Contact wells on a line

(a) A particle on the line has H = −d²/dx² − Σgᵢδ(x − xᵢ) (ħ²/2m = 1), with g = (−2, 1/2, 1, −1/2) at the points 0, 1, 2, 4. Enclose the lowest energy E₀.
(b) As in (a), with g = (−2, 1/2, 3/2, −1/2).
(c) As in (a), with g = (−2, 1/2, 3, −1/2).

Bounds are rounded outwards (lower ones down, upper ones up). Gaps and percentages come from the rounded numbers as printed.

(a) At fixed values v on the wells, the least ∫(ψ′² + κ²ψ²) is κv·Mv. A stretch of length L adds coth κL to M's diagonal at both ends and −1/sinh κL between them, and a half-line adds 1. So E₀ ≥ −κ² exactly when κM − diag g ≥ 0, and as no off-diagonal entry is positive it is enough that κ(Mv)ᵢ ≥ gᵢvᵢ for one positive v. Rational e^κ makes M rational.

κ = ln(5/2) gives (coth, 1/sinh) = (29/21, 20/21) for L = 1 and (641/609, 200/609) for L = 2. With v = (1, 1, 1, 1),
  (10/7) ln(5/2) ≥ −2, as (Mv)₁ = 50/21 − 20/21 = 10/7
  (6/7) ln(5/2) ≥ 1/2, as (Mv)₂ = −20/21 + 58/21 − 20/21 = 6/7
  (234/203) ln(5/2) ≥ 1, as (Mv)₃ = −20/21 + 494/203 − 200/609 = 234/203
  (50/29) ln(5/2) ≥ −1/2, as (Mv)₄ = −200/609 + 1250/609 = 50/29
so E₀ ≥ −ln²(5/2) > −0.8396.

κ = ln(7/4) gives (coth, 1/sinh) = (65/33, 56/33) for L = 1 and (2657/2145, 1568/2145) for L = 2. With v = (2, 7, 10, 3),
  −(196/33) ln(7/4) ≥ −4, as (Mv)₁ = 196/33 − 392/33 = −196/33
  (238/33) ln(7/4) ≥ 7/2, as (Mv)₂ = −112/33 + 910/33 − 560/33 = 238/33
  (2972/165) ln(7/4) ≥ 10, as (Mv)₃ = −392/33 + 4588/143 − 1568/715 = 2972/165
  −(98/165) ln(7/4) ≥ −3/2, as (Mv)₄ = −3136/429 + 4802/715 = −98/165
so E₀ ≥ −ln²(7/4) > −0.3132.

κ = ln(5/3) gives (coth, 1/sinh) = (17/8, 15/8) for L = 1 and (353/272, 225/272) for L = 2. Then v = (2, 7, 10, 3) has Mv = (−55/8, 29/4, 5065/272, −375/272), and κv·Mv = (−55/4 + 203/4 + 25325/136 − 1125/272) ln(5/3) < −8 + 49/2 + 100 − 9/2 = Σgv². So E₀ ≤ −ln²(5/3) < −0.2609.

So −0.3132 ≤ E₀ ≤ −0.2609, a gap of 20% of |E₀|. Numerically (uncertified) E₀ ≈ −0.26450. On the same scale the lower bounds −0.8396 and −0.3132 miss it by 217% and 18%, and the upper by 1.4%.

(b) κ = ln(7/2) gives (coth, 1/sinh) = (53/45, 28/45) for L = 1 and (2417/2385, 392/2385) for L = 2. With v = (1, 1, 1, 1),
  (14/9) ln(7/2) ≥ −2, as (Mv)₁ = 98/45 − 28/45 = 14/9
  (10/9) ln(7/2) ≥ 1/2, as (Mv)₂ = −28/45 + 106/45 − 28/45 = 10/9
  (670/477) ln(7/2) ≥ 3/2, as (Mv)₃ = −28/45 + 1742/795 − 392/2385 = 670/477
  (98/53) ln(7/2) ≥ −1/2, as (Mv)₄ = −392/2385 + 4802/2385 = 98/53
so E₀ ≥ −ln²(7/2) > −1.570.

κ = ln(11/5) gives (coth, 1/sinh) = (73/48, 55/48) for L = 1 and (7633/7008, 3025/7008) for L = 2. With v = (3, 12, 22, 4),
  −(99/16) ln(11/5) ≥ −6, as (Mv)₁ = 121/16 − 55/4 = −99/16
  (377/48) ln(11/5) ≥ 6, as (Mv)₂ = −55/16 + 73/2 − 605/24 = 377/48
  (146971/3504) ln(11/5) ≥ 33, as (Mv)₃ = −55/4 + 67067/1168 − 3025/1752 = 146971/3504
  −(1331/1168) ln(11/5) ≥ −2, as (Mv)₄ = −33275/3504 + 14641/1752 = −1331/1168
so E₀ ≥ −ln²(11/5) > −0.622.

κ = ln 2 gives (coth, 1/sinh) = (5/3, 4/3) for L = 1 and (17/15, 8/15) for L = 2. Then v = (0, 1, 2, 0) has Mv = (−4/3, 2/3, 64/15, −16/15), and κv·Mv = (2/3 + 128/15) ln 2 < 1/2 + 6 = Σgv². So E₀ ≤ −ln²2 < −0.480.

So −0.622 ≤ E₀ ≤ −0.480, a gap of 23% of |E₀|. Numerically (uncertified) E₀ ≈ −0.6044. On the same scale the lower bounds −1.570 and −0.622 miss it by 160% and 2.9%, and the upper by 21%.

(c) κ = ln 7 gives (coth, 1/sinh) = (25/24, 7/24) for L = 1 and (1201/1200, 49/1200) for L = 2. With v = (1, 1, 1, 1),
  (7/4) ln 7 ≥ −2, as (Mv)₁ = 49/24 − 7/24 = 7/4
  (3/2) ln 7 ≥ 1/2, as (Mv)₂ = −7/24 + 25/12 − 7/24 = 3/2
  (171/100) ln 7 ≥ 3, as (Mv)₃ = −7/24 + 817/400 − 49/1200 = 171/100
  (49/25) ln 7 ≥ −1/2, as (Mv)₄ = −49/1200 + 2401/1200 = 49/25
so E₀ ≥ −ln²7 > −3.79.

κ = ln 5 gives (coth, 1/sinh) = (13/12, 5/12) for L = 1 and (313/312, 25/312) for L = 2. With v = (1, 1, 3, 1),
  (5/3) ln 5 ≥ −2, as (Mv)₁ = 25/12 − 5/12 = 5/3
  (1/2) ln 5 ≥ 1/2, as (Mv)₂ = −5/12 + 13/6 − 5/4 = 1/2
  (899/156) ln 5 ≥ 9, as (Mv)₃ = −5/12 + 651/104 − 25/312 = 899/156
  (275/156) ln 5 ≥ −1/2, as (Mv)₄ = −25/104 + 625/312 = 275/156
so E₀ ≥ −ln²5 > −2.60.

κ = ln(9/2) gives (coth, 1/sinh) = (85/77, 36/77) for L = 1 and (6577/6545, 648/6545) for L = 2. Then v = (0, 1, 4, 0) has Mv = (−36/77, 26/77, 52148/6545, −2592/6545), and κv·Mv = (26/77 + 208592/6545) ln(9/2) < 1/2 + 48 = Σgv². So E₀ ≤ −ln²(9/2) < −2.26.

So −2.60 ≤ E₀ ≤ −2.26, a gap of 15% of |E₀|. Numerically (uncertified) E₀ ≈ −2.286. On the same scale the lower bounds −3.79 and −2.60 miss it by 66% and 14%, and the upper by 1.1%.